Spin-polarized electrons in the n = 1 Landau level at ν = 4/5 with finite-thickness Coulomb repulsion: bounds in the thermodynamic limit

Spin-polarized electrons are restricted to the n = 1 Landau level of the infinite plane, at filling ν = 4/5. In units of the magnetic length ℓ and e²/ℓ, the potential's Fourier transform is 2πf(q)/q with f = (8 + (9/2) q + (3/4) q²)/[8(1 + (1/2) q)³], the level's form factor is F(q) exp(−q²/4) with F = 1 − (1/2) q², and a uniform background cancels the q = 0 term. Bound e, the least energy per particle of a translation-invariant state.

Bounds are rounded outwards (lower ones down, upper ones up). Gaps come from the printed numbers.

A full level has the exchange energy −X, with X = ½∫ f F² exp(−q²/2) dq ≈ 0.281937 (rounded up), and uniform Hartree–Fock has e₀ = −νX ≈ −0.22555. Fourier components b_G of the local filling add Σ b_G² U(G)/(2ν), where U is the direct minus the exchange potential. These periodic states (the crystals are triangular), averaged over translations, bound e from above. Each shows its first shells with |b_G| > 0.002, with U at the unrounded G, and r collects the other shells and the rounding.
Stripes of wave number 1.1, G ≈ 1.10, 2.20, 3.30: e₀ + (5/8)·[2·0.187²·(−0.420) + 2·0.151²·(−0.370) + 2·0.101²·(−0.311) + r] ≤ −0.259, with r ≈ −0.002.
Hole crystal, G ≈ 1.20, 2.09, 2.41: e₀ + (5/8)·[6·0.139²·(−0.432) + 6·0.067²·(−0.375) + 6·0.047²·(−0.361) + r] ≤ −0.26694, with r ≈ −0.00126.
Two-hole bubbles, G ≈ 0.85, 1.48, 1.70: e₀ + (5/8)·[6·0.137²·(−0.309) + 6·0.053²·(−0.424) + 6·0.027²·(−0.403) + r] ≤ −0.258, with r ≈ −0.0084.
Three-hole bubbles, G ≈ 0.70, 1.20, 1.39: e₀ + (5/8)·[6·0.136²·(−0.126) + 6·0.050²·(−0.432) + 6·0.023²·(−0.430) + r] ≤ −0.245, with r ≈ −0.01.

The pair projector on relative angular momentum m has the Fourier transform 4π L_m(q²) exp(−q²/2), with Laguerre's L_m. A positive-definite interaction costs at least its Hartree energy less its self-energy, which for that projector is ν − (−1)^m per particle. Pairs with even m don't occur, so their energies can be changed freely, and the others can be lowered. So add any pair energies w_m with w_m ≤ 0 for odd m and P(q) = f F² + 2q Σ w_m L_m(q²) ≥ 0 for q ≥ 0. As hole pairs can't be negative, the number of pairs per particle at each odd m is also at least 2(2ν − 1)/ν = 3/2. Then e ≥ −X − (1/5) Σ_even w_m + (3/10) Σ_odd w_m.
With w₀, …, w₄ = −0.054, −0.019, −0.033, −0.01, 0, Σ w_m L_m(x) = −0.116 + 0.115 x − 0.063 x²/2! + 0.01 x³/3!, at x = q². An exact root count shows P ≥ 0, with local minima of 0.00044 at q ≈ 1.33 and 0.071 at q ≈ 2.65. So e ≥ −0.281937 + (−1/5)·(−0.087) + (3/10)·(−0.029) ≥ −0.27324.
With w₀, …, w₆ = −0.09, −0.041, −0.05, −0.02, −0.007, −0.002, 0, Σ w_m L_m(x) = −0.21 + 0.239 x − 0.172 x²/2! + 0.068 x³/3! − 0.017 x⁴/4! + 0.002 x⁵/5!, at x = q². An exact root count shows P ≥ 0, with local minima of 0.0022 at q ≈ 1.24, 0.022 at q ≈ 2.32 and 0.20 at q ≈ 3.67. So e ≥ −0.281937 + (−1/5)·(−0.147) + (3/10)·(−0.063) ≥ −0.27144.

The table gives the best such bound, with w_m to six places, as more m are used, so its rows are separate certificates that can beat the more coarsely rounded working above. It also describes the dual optimum (uncertified): the rings where P = 0, which carry all its structure factor, and its pairs per particle in each channel, which would be 8/5 without correlations.
m ≤ | e ≥ | gap | first rings, q | pairs, m = 1, 3, … | time
0 | −0.28194 | 36% | – | – | 40 ms
2 | −0.28194 | 36% | – | – | 0.1 s
4 | −0.27283 | 14% | 1.32, 2.75 | 1.50, 1.50 | 0.3 s
6 | −0.27106 | 10% | 1.24, 2.38, 3.71 | 1.50, 1.50, 1.50 | 0.2 s
8 | −0.27076 | 9.2% | 1.22, 2.27, 3.38 | 1.50, 1.50, 1.50, 1.50 | 0.3 s
12 | −0.27076 | 9.2% | 1.22, 2.26, 3.37 | 1.50, 1.50, 1.50, 1.51 | 0.4 s
20 | −0.27068 | 9.0% | 1.21, 2.17, 2.67 | 1.50, 1.50, 1.50, 1.60 | 0.8 s
32 | −0.27065 | 9.0% | 1.20, 2.05, 2.41 | 1.50, 1.50, 1.50, 1.62 | 1 s
So −0.27065 ≤ e ≤ −0.26694, with the lower bound from the row m ≤ 32, whose own certificate isn't printed. Gaps are shares of e₀ − (−0.26694) = 0.04139, and include the trial state's error.

Other fillings, with m ≤ 20:
ν | e ≥ | e ≤ | best state tried
1/6 | −0.22674 | −0.21540 | electron crystal
1/4 | −0.24681 | −0.22705 | electron crystal
1/3 | −0.25448 | −0.23018 | electron crystal
2/5 | −0.25868 | −0.23504 | two-electron bubbles
1/2 | −0.26423 | −0.24144 | two-electron bubbles